Proving Temple's hypothesis for ¹Σ⁺, ³Σ⁺ and ³Π in LiHe₂H⁶⁺ (line, R = 2 bohr)

Two electrons move in the continuum around fixed nuclei: Li, He(1), He(2) and H lie on a line in that order, with spacing R, where R = 2. In atomic units Ĥ = h₁ + h₂ + 1/r₁₂, with h = −∇²/2 − 3/r_Li − 2/r_He(1) − 2/r_He(2) − 1/r_H. Energies omit the nuclear repulsion, 2/2 + 4/2 + 6/2 + 2/4 + 6/4 + 3/6 = 8.5. The point group is C∞v, of whose rotations about the z axis only multiples of 45° are used to sort the states. In each of the sectors ¹Σ⁺ (totally symmetric), ³Σ⁺ and ³Π (transforming like x), the levels are E₀ ≤ E₁ ≤ …, with each multiplet counted once. How much repulsion must a bound on E₁ keep for Temple's inequality to bound E₀?

Bounds are rounded outwards (lower ones and ρ down, upper ones up). Gaps and widths come from the printed numbers, and the gaps are rounded up.

For a normalized ψ of K symmetrized correlated Gaussians, λ = ⟨Ĥ⟩ is an upper bound and r = (Ĥ − λ)ψ is the residual. If λ < ρ ≤ E₁, then (Ĥ − E₀)(Ĥ − ρ) ≥ 0, which gives Temple's E₀ ≥ λ − ‖r‖²/(ρ − λ). Even with half its kinetic energy, h is certified to stay above −13.9. So with T the electrons' kinetic energy and any s > 0, Ĥ + c ≥ (T + s)/2 for c = 27.8 + s/2. Dividing the product by Ĥ + c discounts the residual's short wavelengths, and gives the weighted bound E₀ ≥ λ − μ(ρ + c)/(ρ − λ) for a certified μ ≥ 2⟨r|(T + s)⁻¹|r⟩. Both norms are rounded up far enough to cover the rounding of λ.

The states of h below −1.88 are counted by the eigenvalues above 1 of its Birman–Schwinger kernel. Expanding that in 1540 Sturmians, with a bound on the rest, shows that eigenvalue number 16 is at most 0.978, so there are only 15: 7×σ + 3×π + δ. Gaussian orbitals |i⟩ approximate those, and 5×σ + 3×π more, marked °, allow for correlation. Bounds on their residuals prove h ≥ Σ eᵢ|i⟩⟨i| − 1.88(1 − P), where P projects on all 26. These are the main ones used below, with their radius about the centre of charge, their mean inverse distance from each kind of centre (which shows where they sit) and their e:

orbital | √⟨r²⟩ | ⟨1/r_Li⟩ | ⟨1/r_He(1)⟩ | ⟨1/r_He(2)⟩ | ⟨1/r_H⟩ | e
1σ | 2.28 | 2.97 | 0.52 | 0.25 | 0.17 | −6.187
2σ | 0.992 | 0.52 | 1.90 | 0.62 | 0.27 | −4.761
3σ | 1.84 | 0.30 | 0.68 | 1.89 | 0.47 | −4.192
1π | 2.02 | 0.61 | 0.66 | 0.37 | 0.22 | −2.881
4σ | 2.0 | 0.77 | 0.79 | 0.50 | 0.30 | −2.838
5σ | 2.8 | 0.43 | 0.61 | 0.47 | 0.54 | −2.499
2π | 2.3 | 0.52 | 0.51 | 0.51 | 0.28 | −2.487
3π | 2.7 | 0.42 | 0.49 | 0.51 | 0.35 | −2.050
8σ° | 2.1 | 0.44 | 0.89 | 0.95 | 0.33 | −1.656
4π° | 2.2 | 0.59 | 0.76 | 0.47 | 0.24 | −1.586
9σ° | 2.7 | 1.31 | 0.72 | 0.47 | 0.32 | −1.450
5π° | 2.6 | 0.38 | 0.51 | 0.81 | 0.36 | −1.302
6π° | 2.6 | 1.01 | 0.65 | 0.32 | 0.21 | −1.034
12σ° | 2.6 | 1.45 | 0.90 | 0.52 | 0.46 | −0.758

Without repulsion a configuration has its bare energy, the sum of its e. A state with an electron outside P is only known to lie above −6.187 − 1.88 = −8.067, a ceiling on every bound from these orbitals. Bazley's projection restores part of the repulsion: by Cauchy–Schwarz, 1/r₁₂ is at least the operator that is (Q r₁₂ Q)⁻¹ on a set Q of configurations and 0 elsewhere, so that replacement lowers every level. A bound is set either by an eigenvalue of the matrix inside Q or by something left outside. Q starts from the lowest two configurations. Each later step adds the lowest one outside if that holds the bound down, and otherwise the one that gains most at that step. The first few give a certificate: with their bare energies D on a diagonal and a rounded matrix M ≥ Q r₁₂ Q, completing squares in D + M⁻¹ − x leaves as many negative ones as there are eigenvalues below x. That is done with the exact M⁻¹ and shown rounded, without terms under 0.0005, and rounding M and x can leave it a little below the table's row for the same configurations. The conclusions use each table's last row, and not these short certificates. Each table also shows how far below λ the two bounds on E₀ fall with that ρ, rounded up.

¹Σ⁺ has 12·13/2 (σ⊗σ) + 6·7/2 (π⊗π) + 1·2/2 (δ⊗δ) = 100 configurations. With K = 256 (57 s), λ = −10.742249, ‖r‖² = 0.406, s = 5, c = 30.3 and μ = 4.81×10⁻⁶.

added to Q | its bare energy | ρ set by | ρ | ρ − λ | Temple gap | weighted gap
nothing |  | 1σ 2σ | −10.948 | −0.205751 | no bound | no bound
(1σ)² | −6.187 − 6.187 = −12.374 | 1σ 2σ | −10.948 | −0.205751 | no bound | no bound
1σ 2σ | −6.187 − 4.761 = −10.948 | Q's matrix | −10.479 | 0.263249 | 1.55 | 0.000363
1σ 4σ | −6.187 − 2.838 = −9.025 | Q's matrix | −10.470 | 0.272249 | 1.50 | 0.000351
1σ 3σ | −6.187 − 4.192 = −10.379 | Q's matrix | −10.463 | 0.279249 | 1.46 | 0.000342
1σ 9σ° | −6.187 − 1.450 = −7.637 | Q's matrix | −10.459 | 0.283249 | 1.44 | 0.000337
1σ 12σ° | −6.187 − 0.758 = −6.945 | Q's matrix | −10.454 | 0.288249 | 1.41 | 0.000332
all 100 |  | Q's matrix | −10.432 | 0.310249 | 1.31 | 0.000309

In this order it takes two configurations to lift ρ above λ. For the first three, with x = −10.471:

rows of M | rows of M⁻¹, to four decimals | diagonal of D + M⁻¹ − x
0.746  −0.150  −0.111 | 1.3734  0.1021  0.0835 | −0.5296
−0.150  2.233  −0.262 | 0.1021  0.4619  0.0617 | −0.0151
−0.111  −0.262  2.146 | 0.0835  0.0617  0.4778 | 1.9238

The quadratic form is about 1.924(v₃ + 0.043v₁ + 0.032v₂)² − 0.533(v₁ − 0.186v₂)² + 0.0015v₂². Outside Q nothing is below 1σ 3σ at −10.379, so E₁ ≥ −10.471, against the table's −10.470.

³Σ⁺ has 12·11/2 (σ⊗σ) + 6·5/2 (π⊗π) = 81 configurations. With K = 256 (60 s), λ = −10.475583, ‖r‖² = 0.402, s = 10, c = 32.8 and μ = 6.62×10⁻⁶.

added to Q | its bare energy | ρ set by | ρ | ρ − λ | Temple gap | weighted gap
nothing |  | 1σ 3σ | −10.379 | 0.096583 | 4.17 | 0.001537
1σ 2σ | −6.187 − 4.761 = −10.948 | 1σ 3σ | −10.379 | 0.096583 | 4.17 | 0.001537
1σ 3σ | −6.187 − 4.192 = −10.379 | Q's matrix | −10.091 | 0.384583 | 1.05 | 0.000391
1σ 4σ | −6.187 − 2.838 = −9.025 | Q's matrix | −10.082 | 0.393583 | 1.03 | 0.000383
1σ 8σ° | −6.187 − 1.656 = −7.843 | Q's matrix | −10.081 | 0.394583 | 1.02 | 0.000382
1σ 5σ | −6.187 − 2.499 = −8.686 | Q's matrix | −10.080 | 0.395583 | 1.02 | 0.000381
3σ 4σ | −4.192 − 2.838 = −7.030 | Q's matrix | −10.079 | 0.396583 | 1.02 | 0.000380
all 81 |  | Q's matrix | −10.074 | 0.401583 | 1.01 | 0.000375

Dropping the repulsion already gives ρ > λ. For the first three, with x = −10.083:

rows of M | rows of M⁻¹, to four decimals | diagonal of D + M⁻¹ − x
2.28  −0.57  −0.21 | 0.4636  0.0778  0.0604 | −0.4014
−0.57  3.77  −0.48 | 0.0778  0.2858  0.0688 | −0.0102
−0.21  −0.48  2.23 | 0.0604  0.0688  0.4689 | 1.5269

The quadratic form is about 1.527(v₃ + 0.040v₁ + 0.045v₂)² − 0.404(v₁ − 0.186v₂)² + 0.0006v₂². Outside Q nothing is below 2σ 3σ at −8.953, so E₁ ≥ −10.083, against the table's −10.082.

³Π has 12·6 (σ⊗π) + 6·1 (π⊗δ) = 78 configurations. With K = 256 (90 s), λ = −8.57962, ‖r‖² = 0.391, s = 10, c = 32.8 and μ = 2.82×10⁻⁵. This ψ also reaches ³Φ, which Bazley's bound puts above −8.067.

added to Q | its bare energy | ρ set by | ρ | ρ − λ | Temple gap | weighted gap
nothing |  | 1σ 2π | −8.674 | −0.09438 | no bound | no bound
1σ 1π | −6.187 − 2.881 = −9.068 | Q's matrix | −8.596 | −0.01638 | no bound | no bound
1σ 2π | −6.187 − 2.487 = −8.674 | Q's matrix | −8.246 | 0.33362 | 1.18 | 0.00208
1σ 6π° | −6.187 − 1.034 = −7.221 | Q's matrix | −8.241 | 0.33862 | 1.16 | 0.00205
1σ 5π° | −6.187 − 1.302 = −7.489 | 1σ 3π | −8.237 | 0.34262 | 1.15 | 0.00203
1σ 3π | −6.187 − 2.050 = −8.237 | Q's matrix | −8.236 | 0.34362 | 1.14 | 0.00202
1σ 4π° | −6.187 − 1.586 = −7.773 | Q's matrix | −8.232 | 0.34762 | 1.13 | 0.00200
all 78 |  | Q's matrix | −8.222 | 0.35762 | 1.10 | 0.00194

In this order it takes two configurations to lift ρ above λ. For the first three, with x = −8.243:

rows of M | rows of M⁻¹, to four decimals | diagonal of D + M⁻¹ − x
2.13  −0.70  −0.07 | 0.5126  0.1278  0.0338 | −0.3124
−0.70  2.88  −0.27 | 0.1278  0.3833  0.0541 | −0.0477
−0.07  −0.27  2.08 | 0.0338  0.0541  0.4889 | 1.5109

The quadratic form is about 1.511(v₃ + 0.022v₁ + 0.036v₂)² − 0.313(v₁ − 0.404v₂)² + 0.0015v₂². Outside Q nothing is below 1σ 3π at −8.237, so E₁ ≥ −8.243, against the table's −8.241.

Below, E₀ is enclosed by λ and the smallest gap. Separate Ritz calculations bound E₁ from above. The width of E₀'s enclosure is given relative to the ionization energy (the ion's ground energy, from a separate trial function, less this level's upper bound: −6.183 + 10.742 = 4.559 for ¹Σ⁺, −6.183 + 10.475 = 4.292 for ³Σ⁺, −6.183 + 8.579 = 2.396 for ³Π).

sector | leading configurations of E₀ → E₁ (uncertified) | E₀ | width | E₁ | E₁ − E₀
¹Σ⁺ | (1σ)² (77%) → 1σ 2σ (68%) | [−10.742558, −10.742249] | 0.0068% | [−10.432, −10.388] | [0.310, 0.355]
³Σ⁺ | 1σ 2σ (95%) → 1σ 3σ (95%) | [−10.475958, −10.475583] | 0.0087% | [−10.074, −10.064] | [0.401, 0.412]
³Π | 1σ 1π (81%) → 1σ 2π (67%) | [−8.58156, −8.57962] | 0.081% | [−8.222, −8.197] | [0.357, 0.385]

The lowest triplet is ³Σ⁺, as the same methods give ³Π ≥ −8.58156 and at least −8.067 in every other sector.